Checking a proposed bound for the XY model on a graph of five sites and five bonds

Each site has a spin ½ with Pauli matrices X, Y, Z, and a string is a product of these. A bound on the lowest eigenvalue E₀ is claimed by adding the numbered lines. Is the proof sound, and is the claim true?
  (a) H = X₁X₂ + X₁X₃ + X₂X₄ + 4X₃X₄ + 4X₄X₅ + 2Y₁Y₂ + 3Y₁Y₃ + 3Y₂Y₄ + 3Y₃Y₄ + Y₄Y₅
    (1) X₁X₂ + 3Y₁Y₃ ≥ −√10, as these anticommute
    (2) 2Y₁Y₂ + X₁X₃ ≥ −2, as when one string is ±1 the rest have mean 0
    (3) X₂X₄ + Y₄Y₅ ≥ −1, as when one string is ±1 the rest have mean 0
    (4) 4X₃X₄ + 3Y₂Y₄ ≥ −4, as when one string is ±1 the rest have mean 0
    (5) 3Y₃Y₄ + 4X₄X₅ ≥ −4, as when one string is ±1 the rest have mean 0
    Claim: E₀ ≥ −11 − √10
  (b) H = 3X₁X₂ + 3X₁X₃ + 3X₂X₄ + 3X₃X₄ + X₄X₅ − Y₁Y₂ − Y₁Y₃ − Y₂Y₄ − Y₃Y₄ − Y₄Y₅
    (1) 3X₁X₂ − Y₁Y₃ + 3X₃X₄ ≥ −√19, as these anticommute
    (2) −Y₁Y₂ + 3X₁X₃ ≥ −√10, as these anticommute
    (3) 3X₂X₄ − Y₃Y₄ ≥ −√10, as these anticommute
    (4) −Y₄Y₅ ≥ −1
    (5) −Y₂Y₄ + X₄X₅ ≥ −√2, as these anticommute
    Claim: E₀ ≥ −1 − √2 − 2√10 − √19
  (c) H = X₁X₂ + X₁X₃ + X₂X₄ + X₃X₄ + X₄X₅ + Y₁Y₂ + Y₁Y₃ + Y₂Y₄ + Y₃Y₄ + Y₄Y₅
    (1) X₁X₂ + Y₁Y₃ ≥ −1, as when one string is ±1 the rest have mean 0
    (2) Y₁Y₂ + X₁X₃ ≥ −√2, as these anticommute
    (3) X₂X₄ + Y₃Y₄ ≥ −√2, as these anticommute
    (4) X₃X₄ + Y₄Y₅ ≥ −1, as when one string is ±1 the rest have mean 0
    (5) Y₂Y₄ + X₄X₅ ≥ −1, as when one string is ±1 the rest have mean 0
    Claim: E₀ ≥ −3 − 2√2

Proved bounds are rounded outwards (lower ones down, upper ones up). Percentages come from the rounded numbers as printed.

(a) Line by line:
(1) (X₁X₂ + 3Y₁Y₃)² = 10, so the minimum is −√10.
(2) (2Y₁Y₂ + X₁X₃)² = 5, so the minimum is −√5, not −2. It is reached where no one string is ±1.
(3) (X₂X₄ + Y₄Y₅)² = 2, so the minimum is −√2, not −1. It is reached where no one string is ±1.
(4) (4X₃X₄ + 3Y₂Y₄)² = 25, so the minimum is −5, not −4. It is reached where no one string is ±1.
(5) (3Y₃Y₄ + 4X₄X₅)² = 25, so the minimum is −5, not −4. It is reached where no one string is ±1.
The left sides add up to H. With lines (2), (3), (4) and (5) corrected, the argument proves only E₀ ≥ −√10 − √5 − √2 − 5 − 5 = −10 − √2 − √5 − √10 ≥ −16.8126, against the claimed −11 − √10 ≈ −14.1623.

For an upper bound, start from the uniform mixture with X₁X₂ = Y₁Y₂ = X₃X₄ = X₄X₅ = −1. With c = cos θ and s = sin θ, U = exp(iθG/2) has U†PU = cP + i·sPG if P anticommutes with G. Apply U in turn for
  G = Y₃Z₄X₅, c₁ = 4/5, s₁ = −3/5
  G = Y₁Z₃X₄, c₂ = 21/29, s₂ = −20/29
  G = Y₁Z₂X₄, c₃ = 15/17, s₃ = 8/17
  G = Y₂Z₄X₅, c₄ = 40/41, s₄ = −9/41
Only products of the fixed strings have nonzero means in the starting state, so ⟨X₁X₂⟩ = ⟨X₃X₄⟩ = −c₂c₄ = −840/1189, ⟨X₁X₃⟩ = ⟨X₂X₄⟩ = −s₃ = −8/17, ⟨X₄X₅⟩ = −c₁c₄ − s₁s₂s₄ = −20/29, ⟨Y₁Y₂⟩ = −c₃ = −15/17, ⟨Y₁Y₃⟩ = s₂ = −20/29, ⟨Y₂Y₄⟩ = −s₁s₂c₄ + c₁s₄ = −84/145, ⟨Y₃Y₄⟩ = s₁c₃c₄ − c₁s₂c₃s₄ = −12600/20213, ⟨Y₄Y₅⟩ = 0. This gives ⟨H⟩ = −840/1189 − 8/17 − 8/17 + 4·(−840/1189) + 4·(−20/29) + 2·(−15/17) + 3·(−20/29) + 3·(−84/145) + 3·(−12600/20213) ≤ −14.6738. That is below the claimed bound, so the claim is false.

Hence −16.8126 ≤ E₀ ≤ −14.6738, a gap of 15% of the trial energy's depth below the spectrum's mean (at 0). Numerically (uncertified) E₀ ≈ −15.0696, so the lower bound has 81% of the slack.

(b) Line by line:
(1) X₁X₂ and X₃X₄ commute, and leave the cross term 2(3X₁X₂)(3X₃X₄) = 18X₁X₂X₃X₄. The square is 19 + 18X₁X₂X₃X₄, so the minimum is −√37, not −√19.
(2) (−Y₁Y₂ + 3X₁X₃)² = 10, so the minimum is −√10.
(3) (3X₂X₄ − Y₃Y₄)² = 10, so the minimum is −√10.
(4) (−Y₄Y₅)² = 1, so the minimum is −1.
(5) (−Y₂Y₄ + X₄X₅)² = 2, so the minimum is −√2.
The left sides add up to H. With line (1) corrected, the argument proves only E₀ ≥ −√37 − √10 − √10 − 1 − √2 = −1 − √2 − 2√10 − √37 ≥ −14.8216, against the claimed −1 − √2 − 2√10 − √19 ≈ −13.0977.

For an upper bound, take these blocks side by side (unnormalized, with Z = 1 on ↑):
  6|↑↑⟩ − 5|↑↓⟩ + 5|↓↑⟩ − 6|↓↓⟩ on sites 1 and 3, with ⟨X₁⟩ = 60/61, ⟨Y₁⟩ = ⟨Y₃⟩ = 0, ⟨X₃⟩ = −60/61, ⟨X₁X₃⟩ = −1, ⟨Y₁Y₃⟩ = 11/61
  7|↑↑↑⟩ − 6|↑↑↓⟩ + 5|↑↓↑⟩ − 6|↑↓↓⟩ − 6|↓↑↑⟩ + 5|↓↑↓⟩ − 6|↓↓↑⟩ + 7|↓↓↓⟩ on sites 2, 4 and 5, with ⟨X₂⟩ = ⟨X₂X₄⟩ = ⟨X₄X₅⟩ = −72/73, ⟨Y₂⟩ = ⟨Y₄⟩ = 0, ⟨X₄⟩ = 71/73, ⟨Y₂Y₄⟩ = ⟨Y₄Y₅⟩ = 12/73
A term's mean is the product of its parts' means in the blocks. This gives ⟨H⟩ = 3·(60/61)·(−72/73) + 3·(−1) + 3·(−72/73) + 3·(−60/61)·(71/73) − 72/73 − 11/61 − 12/73 − 12/73 ≤ −13.2346. That is below the claimed bound, so the claim is false.

Hence −14.8216 ≤ E₀ ≤ −13.2346, a gap of 12% of the trial energy's depth below the spectrum's mean (at 0). Numerically E₀ ≈ −13.4431, so the lower bound has 87% of the slack.

(c) Line by line:
(1) (X₁X₂ + Y₁Y₃)² = 2, so the minimum is −√2, not −1. It is reached where no one string is ±1.
(2) (Y₁Y₂ + X₁X₃)² = 2, so the minimum is −√2.
(3) (X₂X₄ + Y₃Y₄)² = 2, so the minimum is −√2.
(4) (X₃X₄ + Y₄Y₅)² = 2, so the minimum is −√2, not −1. It is reached where no one string is ±1.
(5) (Y₂Y₄ + X₄X₅)² = 2, so the minimum is −√2, not −1. It is reached where no one string is ±1.
The left sides add up to H. With lines (1), (4) and (5) corrected, the argument proves only E₀ ≥ −√2 − √2 − √2 − √2 − √2 = −5√2 ≥ −7.0711, against the claimed −3 − 2√2 ≈ −5.8284.

For an upper bound, start from the uniform mixture with X₁X₂ = Y₁Y₂ = X₄X₅ = Y₄Y₅ = −1. Apply U in turn for
  G = Z₁Y₂X₃, c₁ = 21/29, s₁ = 20/29
  G = X₃Z₄Y₅, c₂ = 3/5, s₂ = 4/5
  G = Z₁X₂Y₃, c₃ = 15/17, s₃ = −8/17
  G = Y₃Z₄X₅, c₄ = 15/17, s₄ = −8/17
Then ⟨X₁X₂⟩ = −c₃ = −15/17, ⟨X₁X₃⟩ = −s₁c₄ = −300/493, ⟨X₂X₄⟩ = −s₁s₂c₄ = −240/493, ⟨X₃X₄⟩ = −s₂c₃ = −12/17, ⟨X₄X₅⟩ = −c₄ = −15/17, ⟨Y₁Y₂⟩ = −c₁ = −21/29, ⟨Y₁Y₃⟩ = s₃ = −8/17, ⟨Y₂Y₄⟩ = −c₁s₃s₄ = −1344/8381, ⟨Y₃Y₄⟩ = s₄ = −8/17, ⟨Y₄Y₅⟩ = −c₂ = −3/5. This gives ⟨H⟩ = −15/17 − 300/493 − 240/493 − 12/17 − 15/17 − 21/29 − 8/17 − 1344/8381 − 8/17 − 3/5 ≤ −5.9916. That is below the claimed bound, so the claim is false.

Hence −7.0711 ≤ E₀ ≤ −5.9916, a gap of 18% of the trial energy's depth below the spectrum's mean (at 0). Numerically E₀ ≈ −6.4225, so the lower bound has 60% of the slack.